4 particles with the image-screened repulsion 1/r − 1/√(r² + 1) in a periodic 2D cell

4 identical classical particles lie in a periodic cell of area 4, which is a √3 : 2 rectangle. They and their images interact by v(r) = 1/r − 1/√(r² + 1). Enclose e₀, the least value of the energy per particle e.

Bounds, including the one on the difference from the infinite crystal, are rounded outwards (lower ones down, upper ones up). Gaps come from the printed bounds.

The edges are 1.861, 2.149, and the wave exp(2πik·x) with indices (n₁ n₂) has k² = q/13.856, where q = 4n₁² + 3n₂². Take Ewald's split v = s + w with s = ∫ exp(−τr²) (1 − exp(−τ)) dτ/√(πτ) over τ > π, and let a hat denote the Fourier transform. Then e = b + ½ Σ s(r) + ½ Σ m ŵ(k). The first sum is over a particle's partners and images, averaged over particles, and the second over k ≠ 0, with m = |Σ exp(2πik·x)|²/16. The constant is b = [ŵ(0) − w(0)]/2 = 1.640419628. Both sums are nonnegative, so e₀ ≥ 1.6404.

A Bravais lattice fits if its reciprocal basis has integer indices with determinant ±4. The best found are:
basis | q | first three r (partners) | ½ Σ s | ½ Σ m ŵ | e, at most
(1 2) (1 −2) | 16, 16 | 1.075 (6), 1.861 (6), 2.149 (6) | 0.0192642405 | 0.0181143510 | 1.677798220
(0 2) (2 1) | 12, 19 | 0.931 (2), 1.171 (4), 1.762 (4) | 0.0262 | 0.0244 | 1.6911
(0 2) (2 0) | 12, 16 | 0.931 (2), 1.075 (2), 1.422 (4) | 0.0276 | 0.0256 | 1.6937
(1 1) (2 −2) | 7, 28 | 0.711 (2), 1.422 (4), 1.496 (2) | 0.104 | 0.092 | 1.837
None of 304 numerical descents beats the first.

Following Delsarte and Yudin, move a function g(x) = Σ g_k cos(2πk·x)/4 from the first sum to the second. Both stay nonnegative if g lies below s summed over images and g_k ≥ −ŵ(k), and the bound rises by [g₀ − g(0)]/2. Linear programs find g, and Taylor bounds on boxes prove the inequality. Gaps are relative to the 0.0374 between b and the upper bound. Unused waves have g_k = 0, so their ½ Σ m ŵ is dropped, which is listed for the best trial on the same scale. The relaxed (dual) optimum can give an unused wave an impossible m ≤ −0.002, and the first with k² < 5.5 is named.
q up to | waves | lower bound | gap | dropped | violated | seconds
4 | 4 | 1.6596 | 49% | 48% | – | 0.03
7 | 8 | 1.6596 | 49% | 48% | – | 0.04
12 | 10 | no gain | – | 48% | – | 0.1
31 | 30 | 1.67779341 | 0.013% | under 0.1% | – | 0.2 (second of two passes)
43 | 40 | no gain | – | under 0.1% | – | 0.06
67 | 64 | 1.677798185 | 9.4×10⁻⁵% | under 0.1% | – | 0.07 (second of two passes)
So 1.677798185 ≤ e₀ ≤ 1.677798220. The smallest gaps also reflect the solver's tolerance, which tightens from row to row.

Some waves of the best certificate, with m averaged over those related by symmetry (uncertified; 0 means zero within the solvers' tolerance):
indices | number | q | k | ŵ | ŵ + g_k | m, relaxed | m, trial
(0 1) | 2 | 3 | 0.465 | 0.413 | 0.289 | 0 | 0
(1 0) | 2 | 4 | 0.537 | 0.272 | 0.136 | 0 | 0
(1 1) | 4 | 7 | 0.711 | 0.0918 | 0.00058 | 0 | 0
(0 2) | 2 | 12 | 0.931 | 0.0191 | 9.0×10⁻⁵ | 0 | 0
(1 2) | 4 | 16 | 1.075 | 0.00604 | 0 | 1 | 1
(2 0) | 2 | 16 | 1.075 | 0.00604 | 0 | 1 | 1
(2 1) | 4 | 19 | 1.171 | 0.00263 | 0.00015 | 0 | 0
(0 3) | 2 | 27 | 1.396 | 0.000312 | 0.00516 | 0 | 0
(2 2) | 4 | 28 | 1.422 | 0.000241 | 5.4×10⁻⁵ | 0 | 0

The infinite triangular crystal has e = 1.677798220. The trial matches that, and nothing in this cell is more than 3.5×10⁻⁸ lower.